A Landau-level droplet of five bosons at L = 4 with V₀ and V₂ repulsion: bounds from pair numbers

Five bosons in the plane are restricted to one Landau level, with orbitals of angular momentum 0, 1, 2, … and total angular momentum L = 4, which leaves 5 states. A pair of relative angular momentum m (even) has the energy V_m = 1 at m = 0, 0.5 at m = 2 and 0 beyond. Bound the least interaction energy E.

After allowing for any numerical error, bounds are rounded outwards (lower ones down, upper ones up).

The energy is Σ V_m n_m, where n_m ≥ 0 is the mean number of pairs with that m, so conditions on the n_m bound it from below. The m of the 10 pairs sum to 5/2 times the part of L that isn't in the centre of mass, so Σ m n_m ≤ 5·4/2 = 10, a mean m ≤ 1. The optimum, on the convex hull of V_m, is n₀ = 7.5 and n₄ = 2.5, with V₀ = 1 and V₄ = 0, so E ≥ 7.5·1 + 2.5·0 → 7.500.

The guiding-centre structure factor at wave number √x is a mean square. Averaged over directions, that says S(x) = 2.5 exp(x/2) + Σ n_m L_m(x) ≥ 0, with Laguerre's L_m. That optimum satisfies this at all 19 points tried, so nothing is gained.

From above, the best single configuration, in the orbitals 0³ 2² (exponents are occupations), has n₀, n₂, n₄ ≈ 6.38, 3.25, 0.38 and, from all its unrounded n_m, E ≤ 8.000. Diagonalization gives 6.38, 2.25, 1.38 and E ≤ 7.501. So the pair bound is already sharp, to within 10⁻⁶ before rounding.

For L = 1 to 6, the best of these methods, rerun at each L, put E in [10.000, 10.001], [8.750, 8.751], [8.125, 8.126], [7.500, 7.501], [6.875, 6.876], [6.250, 6.251]. So it falls strictly on reaching L = 2, 3, 4, 5 and 6, where the lowest state can't be a centre-of-mass excitation.